Bounds on the spin states of a ligand-bridged chain of ions of spin 1/2, 3/2 and 1/2, with an extra electron

The cluster has seven orbitals and 10 electrons, with model parameters in eV:
- ions A and C: orbital d₁ at ε = −5; U = 8
- ligands L and M: orbital p at ε = −4; U = 4
- ion B: orbitals d₁, d₂ and d₃ at ε = −17; U = 8, J = 1
Each atom has Σ εᵢnᵢ + U Σ nᵢ↑nᵢ↓, plus Kanamori's (U − 5J/2)nᵢnⱼ − 2J Sᵢ·Sⱼ + J(c†ᵢ↑c†ᵢ↓cⱼ↓cⱼ↑ + h.c.) for each pair of its orbitals. The hopping −t Σσ (c†ᵢσ cⱼσ + h.c.) has t = 0.6 for A(d₁)–L(p), B(d₁)–L(p), B(d₁)–M(p) and C(d₁)–M(p).

E(S) is this finite model's lowest energy with total spin S, measured from −51 eV, the rounded minimum without hopping. Which spin is lowest, and how much of the Hilbert space does a proof need?

Bounds are rounded outwards (lower ones down, upper ones up, after a tiny safety margin that can shift even round values). Unless stated otherwise, differences and percentages come from the printed numbers, and those marked ≤ are rounded up.

Write n(s) for an atom with n electrons and spin s. The atomic multiplets used below are
- A and C: 1(1/2) at −5; 2(0) at −2
- L and M: 0(0) at 0; 1(1/2) at −4; 2(0) at −4
- B: 3(3/2) at −36; 3(1/2) at −33 and −31; 4(1) at −33; 4(0) at −31; 5(1/2) at −25

Sort the states of spin S into classes by the multiplet on each atom, merging classes that differ by a symmetry of the bond pattern. If a state's parts have lengths xₖ, then ⟨H⟩ ≥ Σ fₖxₖ² − 2Σ τₖₗxₖxₗ, where fₖ is class k's atomic energy and τₖₗ, for l < k, is the norm of the hopping between two classes. So this comparison matrix's lowest eigenvalue bounds E(S) from below. H also conserves the parity of the electron count in each of {A(d₁), L(p), B(d₁), M(p), C(d₁)}, B(d₂) and B(d₃), so each parity sector can have its own matrix, and E(S) is at least the least of their bounds. Numerically a lowest state lies in (odd, odd, even) for S = 0 and (even, odd, odd) for S = 1 and 2. There the matrix has 23 classes for S = 0, 15 classes for S = 1 and six classes for S = 2, of which the table lists the main ones.

class | A L B M C | f | τ to earlier rows, S = 0 | τ to earlier rows, S = 1 | τ to earlier rows, S = 2 | x² at the bound, S = 2 | true weight
1 | 1(1/2) 2(0) 4(1) 2(0) 1(1/2) | 0 | – | – | – | 0.293 | 0.293
2 | 2(0) 2(0) 3(3/2) 2(0) 1(1/2) | 0 | no such state | – | – | 0.585 | 0.585
3 | 1(1/2) 2(0) 4(0) 2(0) 1(1/2) | 2 | – | – | no such state | – | –
4 | 2(0) 1(1/2) 4(1) 2(0) 1(1/2) | 3 | 0.849 to 1 | 0.849 to 1, 0.600 to 2 | 0.849 to 1, 0.600 to 2 | 0.079 | 0.079
5 | 2(0) 2(0) 3(1/2) 2(0) 1(1/2) | 3 | 0.520 to 4 | 0.600 to 4 | no such state | – | –
6 | 2(0) 2(0) 3(3/2) 1(1/2) 2(0) | 3 | no such state | 0.600 to 2 | 0.600 to 2 | 0.022 | 0.022
7 | 2(0) 2(0) 4(1) 1(1/2) 1(1/2) | 3 | 0.520 to 5 | 0.600 to 2, 0.600 to 5 | 0.600 to 2 | 0.018 | 0.018
8 | 2(0) 2(0) 3(1/2) 2(0) 1(1/2) | 5 | 0.520 to 4, 0.520 to 7 | no such state | no such state | – | –
9 | 2(0) 1(1/2) 4(1) 1(1/2) 2(0) | 6 | 0.849 to 4 | 0.849 to 4, 0.693 to 6 | 0.849 to 4, 0.849 to 6 | 0.003 | 0.003
10 | 2(0) 2(0) 3(1/2) 1(1/2) 2(0) | 6 | 0.600 to 5, 0.735 to 9 | 0.600 to 5, 0.693 to 9 | no such state | – | –
11 | 1(1/2) 2(0) 5(1/2) 1(1/2) 1(1/2) | 8 | 0.849 to 1, 0.849 to 3 | no such state | no such state | – | –
12 | 2(0) 2(0) 4(1) 0(0) 2(0) | 10 | no such state | 0.693 to 6, 0.849 to 7, 0.490 to 10 | no such state | – | –
13 | 2(0) 1(1/2) 5(1/2) 1(1/2) 1(1/2) | 11 | 0.600 to 4, 0.600 to 7, 0.600 to 11 | no such state | no such state | – | –
14 | 2(0) 0(0) 5(1/2) 2(0) 1(1/2) | 15 | 0.735 to 4, 0.849 to 11 | no such state | no such state | – | –

With their entries unrounded, the whole matrices' lowest eigenvalues are at least −0.3372, −0.4684 and −0.4404. Next, keep all states below a cut in f. Alone they give an upper bound. Keeping their coupling to the rest, whose own block is replaced by floors from its comparison matrix, gives a lower bound. For S = 2 the cuts keep 5, 5, 19, 28 and 34 of 35 states. The last row is a verified diagonalization, and the others took 0.8 s in all.

method | E(0) | E(1) | E(2)
classes by charge alone | ≥ −0.428 | ≥ −0.704 | ≥ −0.478
classes by multiplet | ≥ −0.345 | ≥ −0.528 | ≥ −0.478
classes by multiplet and parity | ≥ −0.338 | ≥ −0.469 | ≥ −0.441
cut at 1 eV | [−0.338, 0.001] | [−0.469, 0.001] | [−0.441, 0.001]
cut at 3 eV | [−0.338, 0.001] | [−0.469, 0.001] | [−0.441, 0.001]
cut at 6 eV | [−0.338, −0.233] | [−0.423, −0.398] | [−0.441, −0.420]
cut at 10 eV | [−0.336, −0.321] | [−0.422, −0.415] | [−0.441, −0.440]
cut at 16 eV | [−0.333, −0.331] | [−0.422, −0.421] | [−0.441, −0.440]
all states | [−0.3321, −0.3320] | [−0.4219, −0.4218] | [−0.4404, −0.4403]

For S = 2 the multiplet bound in the sector shown is tight to 10⁻⁶ eV before rounding. The ground state is a quintet, and the triplet is 18.4 to 18.6 meV higher. Given its upper bound, the rows down to the cut at 6 eV already exclude the other spins shown. Comparing the bounds by multiplet and parity with each other would wrongly favour S = 1.

With every hopping scaled, the bound by multiplet and parity and a numerical eigenvector give these brackets.

factor | E(0) | E(1) | E(2) | width/|E(2)|
0.25 | [−0.02066, −0.02063] | [−0.0300, −0.0280] | [−0.02982, −0.02981] | ≤0.04%
0.5 | [−0.08293, −0.08262] | [−0.1193, −0.1106] | [−0.11716, −0.11715] | ≤0.01%
1.5 | [−0.781, −0.752] | [−1.021, −0.891] | [−0.91262, −0.91261] | ≤0.01%
2 | [−1.433, −1.344] | [−1.736, −1.480] | [−1.48414, −1.48413] | ≤0.01%